Two-electron density-matrix bounds for AsO at 1.9 Å, (11e, 8o)

The bond is stretched from 1.62 to 1.9 Å. H is the Coulomb Hamiltonian of 11 electrons in the 8 natural orbitals of a ²B₁ CASSCF/cc-pVDZ solution, with 15 inner orbitals (8 a₁, 1 a₂, 3 b₁, 3 b₂) kept full. This finite model is defined by its integrals in double precision, and its lower bounds say nothing about the continuum.

Orbitals (C2v labels; main atomic weights):
1 (a₁): O 2sσ
2 (a₁): σ on As; As 4s 86%
3 (b₁): π; O 2p 79%, As 4p 21%
4 (a₁): σ; O 2p 68%, As 4p 31%
5 (b₂): π; O 2p 67%, As 4p 33%
6 (b₁): π*; As 4p 79%, O 2p 21%
7 (b₂): π*; As 4p 65%, O 2p 33%
8 (a₁): σ*; As 4p 58%, O 2p 26%

The determinant Φ with occupations |22222100⟩ and unpaired spins up lies at −2308.8973 hartree. E is H's lowest doublet eigenvalue, in millihartree (mEh) from there, and −E will be called the correlation energy. How closely does each positivity condition bound E, and what does it forbid?

Energy bounds are rounded outwards (lower ones down, upper ones up). The gaps and percentages that follow come from the printed numbers, and are rounded down where marked ≥.

⟨H⟩ is linear in the one- and two-electron density matrices (the moments), so its minimum under conditions that every state obeys is a lower bound, here certified in interval arithmetic. The minimizing moments are called the optimum. With annihilators a, occupations n = a†a and their total N, ⟨B†B⟩ ≥ 0 for any linear combination B of monomials aa (D), a†a† (Q) or a†a (G). For aaa (T1) or a†aa (T2), the three-electron terms cancel in ⟨B†B + BB†⟩ ≥ 0. With S_z = S = 1/2, the sum rules are ⟨X(N↑ − 6)⟩ = ⟨X(N↓ − 5)⟩ = ⟨XS₊⟩ = 0 for X = 1 or a†a. They fix 15 ↑↑, 30 ↑↓ and 10 ↓↓ electron pairs, and 1, 6 and 3 hole pairs. The 876 distinct moments fill blocks of these sizes.
operators | A₁ | A₂ | B₁ | B₂
D, Q, ΔS_z = 0 | 24 | 8 | 16 | 16
D, Q, ΔS_z = ±1 | 8 | 4 | 8 | 8
G, ΔS_z = 0 | 48 | 16 | 32 | 32
G, ΔS_z = ±1 | 24 | 8 | 16 | 16
T1, ΔS_z = ±1/2 | 64 | 48 | 56 | 56
T1, ΔS_z = ±3/2 | 12 | 16 | 14 | 14
T2, ΔS_z = ±1/2 | 224 | 144 | 184 | 184
T2, ΔS_z = ±3/2 | 64 | 48 | 56 | 56

H couples Φ by V = 173 mEh to a function with occupations |22220120⟩ that lies Δ = 406 above it, so those two alone reach about Δ/2 − √(V² + Δ²/4) = −64. Full CI (252 ²B₁ functions) gives a state Ψ with the leading weights |22222100⟩ 0.849, |22220120⟩ 0.054, |22121210⟩ 0.027, |22211111⟩ 0.022, |22202102⟩ 0.011, |22112201⟩ 0.010 and occupations 1.998, 1.993, 1.950, 1.929, 1.814, 1.048, 0.192, 0.076. Ψ proves E ≤ −155.824 and is numerically exact, so a lower bound's gap to that is its own slack. Among cheaper upper bounds, CISD (57 functions) gives −136.2, CISDT (152 functions) gives −144.4 and CISDTQ (234 functions) gives −153.8, with excitations counted by orbital occupations.

In the ladder, Pauli caps each spin orbital at one electron. An eigenvalue is the least value of a condition's mean square over B with coefficients of norm 1, and the last column has those below −10⁻⁵ of the next two conditions, at each optimum.
conditions | E ≥ | gap | gap over −E | seconds | eigenvalues
D | −11282 | 11126.176 | 7140% | 0.3 | Q −4.4, G −24
D+Pauli | −8064 | 7908.176 | 5075% | 0.3 | Q −1.0, G −8.3
DQ | −817 | 661.176 | 424% | 0.4 | G −1.2, T1 −0.43
DG | −231.6 | 75.776 | 49% | 0.5 | Q −0.21, T1 −0.16
DQG | −167.79 | 11.966 | 7.7% | 0.6 | T1 −0.0076, T2 −0.016
DQG+T1 | −165.94 | 10.116 | 6.5% | 1.1 | T2 −0.011
DQG+T2 | −157.345 | 1.521 | 0.98% | 6.3 | –
DQG+T1+T2 | −157.345 | 1.521 | 0.98% | 7.4 | –

D alone lets orbital 1 [O 2sσ] hold 5.32 electrons, and Pauli closes 29% of the D gap.

The D+Pauli optimum violates Q, for example on orbitals 1 [O 2sσ] and 4 [σ]. For B = a†₁↑a†₄↑, B†B = (1−n₁↑)(1−n₄↑) = 1 − n₁↑ − n₄↑ + n₁↑n₄↑ has the rounded mean 0.000 in Ψ, but −0.776 in that optimum. In all, Q closes 92% of the D+Pauli gap. Imposing this inequality alone gives E ≥ −8051, or 0.2% of the gain from Q. All of Q on these 2 orbitals gives E ≥ −7930, or 1.8% of that gain.

The DQ optimum violates G, for example on orbitals 3 [π] and 6, 7 [π*]. Take B₁ = a†₇↑a₃↓ and B₂ = a†₇↑a₆↓.
rounded mean of | Ψ | DQ
B₁†B₁ = n₃↓(1−n₇↑) = n₃↓ − n₃↓n₇↑ | 0.875 | 0.510
B₂†B₂ = n₆↓(1−n₇↑) = n₆↓ − n₆↓n₇↑ | 0.020 | −0.026
B₁†B₂ = (1 − n₇↑)a†₃↓a₆↓ | 0.025 | 0.191
The last column's −0.026 for B₂ is already impossible, and the cross term makes it worse. For B = B₁ − 2B₂, ⟨B†B⟩ = 0.510 − 4×0.026 − 4×0.191 = −0.358, against 0.855 in Ψ. In all, G closes 98% of the DQ gap. Imposing this 2×2 block alone gains next to nothing. All of G on these 3 orbitals gains next to nothing.

The DG optimum violates Q, for example on orbitals 5 [π] and 7 [π*]. For B = a†₅↓a†₇↑, B†B = (1−n₅↓)(1−n₇↑) = 1 − n₅↓ − n₇↑ + n₅↓n₇↑ has the mean 0.019 in Ψ, but −0.059 in that optimum. In all, Q closes 84% of the DG gap. Imposing this inequality alone gives E ≥ −230.3, or 2.0% of the gain from Q. All of Q on these 2 orbitals gives E ≥ −225.5, or 9.6% of that gain.

The DQG optimum violates T1, for example on orbitals 3 [π] and 6 [π*]. Take B₁ = a₆↓a₃↓a₃↑ and B₂ = a₆↓a₆↑a₃↓ (braces are anticommutators).
rounded mean of | Ψ | DQG
{B₁†, B₁} = n₃↑n₃↓n₆↓ + (1−n₃↑)(1−n₃↓)(1−n₆↓) = 1 − n₃↑ − n₃↓ − n₆↓ + n₃↑n₃↓ + n₃↑n₆↓ + n₃↓n₆↓ | 0.0043 | 0.0028
{B₂†, B₂} = n₃↓n₆↑n₆↓ + (1−n₃↓)(1−n₆↑)(1−n₆↓) | 0.0032 | 0.0001
{B₁†, B₂} = −[n₃↓n₆↓ − (1−n₃↓)(1−n₆↓)]a†₃↑a₆↑ = (1 − n₃↓ − n₆↓)a†₃↑a₆↑ | 0.0029 | 0.0038
In the last column the cross term's size exceeds the Cauchy–Schwarz limit √(0.0028×0.0001) = 0.0005. For B = B₁ − B₂, ⟨B†B + BB†⟩ = 0.0028 + 0.0001 − 2×0.0038 = −0.0047, against 0.0017 in Ψ. In all, T1 closes 15% of the DQG gap. Imposing this 2×2 block alone gives E ≥ −167.75, or 2.2% of the gain from T1. All of T1 on these 2 orbitals gives E ≥ −167.75, or 2.2% of that gain.

The DQG optimum violates T2, for example on orbitals 4 [σ], 5 [π], 7 [π*] and 8 [σ*]. Take B₁ = a†₅↑a₄↓a₄↑ and B₂ = a†₇↑a₈↓a₄↑.
rounded mean of | Ψ | DQG
{B₁†, B₁} = n₄↑n₄↓(1−n₅↑) + (1−n₄↑)(1−n₄↓)n₅↑ = n₅↑ + n₄↑n₄↓ − n₄↑n₅↑ − n₄↓n₅↑ | 0.090 | 0.107
{B₂†, B₂} = n₄↑(1−n₇↑)n₈↓ + (1−n₄↑)n₇↑(1−n₈↓) | 0.013 | 0.008
{B₁†, B₂} = [n₄↑ + (1−n₄↑)]a†₄↓a†₇↑a₈↓a₅↑ = a†₄↓a†₇↑a₈↓a₅↑ | 0.027 | 0.035
In the last column the cross term's size exceeds the Cauchy–Schwarz limit √(0.107×0.008) = 0.029. For B = B₁ − 3B₂, ⟨B†B + BB†⟩ = 0.107 + 9×0.008 − 6×0.035 = −0.031, against 0.045 in Ψ. In all, T2 closes 87% of the DQG gap. Imposing this 2×2 block alone gives E ≥ −167.77, or 0.2% of the gain from T2. All of T2 on these 4 orbitals gives E ≥ −167.27, or 5.0% of that gain.

The DQG+T1 optimum violates T2, for example on orbitals 4 [σ], 5 [π], 7 [π*] and 8 [σ*]. Take B₁ = a†₅↓a₄↓a₄↑ and B₂ = a†₇↑a₈↑a₄↑.
rounded mean of | Ψ | DQG+T1
{B₁†, B₁} = n₄↑n₄↓(1−n₅↓) + (1−n₄↑)(1−n₄↓)n₅↓ = n₅↓ + n₄↑n₄↓ − n₄↑n₅↓ − n₄↓n₅↓ | 0.0829 | 0.0935
{B₂†, B₂} = n₄↑(1−n₇↑)n₈↑ + (1−n₄↑)n₇↑(1−n₈↑) | 0.0058 | 0.0017
{B₁†, B₂} = [n₄↑ + (1−n₄↑)]a†₄↓a†₇↑a₈↑a₅↓ = a†₄↓a†₇↑a₈↑a₅↓ | 0.0140 | 0.0160
In the last column the cross term's size exceeds the Cauchy–Schwarz limit √(0.0935×0.0017) = 0.0126. For B = B₁ − 5B₂, ⟨B†B + BB†⟩ = 0.0935 + 25×0.0017 − 10×0.0160 = −0.0240, against 0.0879 in Ψ. In all, T2 closes 85% of the DQG+T1 gap. Imposing this 2×2 block alone gains next to nothing. All of T2 on these 4 orbitals gives E ≥ −165.67, or 3.1% of the gain from T2.

The optima's moments, here and above, are uncertified. In this selection, n with no arrow counts both spins, and S is an orbital's spin.
rounded mean of | Ψ | DQG+T1+T2 | DQG+T1 | DQG | DQ
n₁ | 1.998 | 1.998 | 1.997 | 1.997 | 1.995
n₂ | 1.993 | 1.992 | 1.989 | 1.987 | 1.922
n₃ | 1.950 | 1.949 | 1.937 | 1.936 | 1.647
n₄ | 1.929 | 1.925 | 1.920 | 1.919 | 1.473
n₅ | 1.814 | 1.814 | 1.803 | 1.801 | 1.458
n₆ | 1.048 | 1.049 | 1.052 | 1.051 | 1.172
n₇ | 0.192 | 0.194 | 0.217 | 0.225 | 0.725
n₈ | 0.076 | 0.080 | 0.086 | 0.086 | 0.608
a†₇↑a†₇↓a₅↓a₅↑ | −0.223 | −0.223 | −0.235 | −0.238 | −0.327
a†₈↑a†₈↓a₄↓a₄↑ | −0.119 | −0.123 | −0.130 | −0.134 | −0.388
a†₇↑a†₇↓a₂↓a₂↑ | −0.042 | −0.043 | −0.050 | −0.054 | −0.024
S₅·S₇ | −0.031 | −0.030 | −0.031 | −0.029 | −0.010
S₄·S₈ | −0.023 | −0.022 | −0.027 | −0.027 | 0.000

So −157.345 ≤ E ≤ −155.824. CISD provably holds at least 136.2/167.79 ≥ 81.1% of the correlation energy by DQG, and 136.2/157.345 ≥ 86.5% by DQG+T1+T2.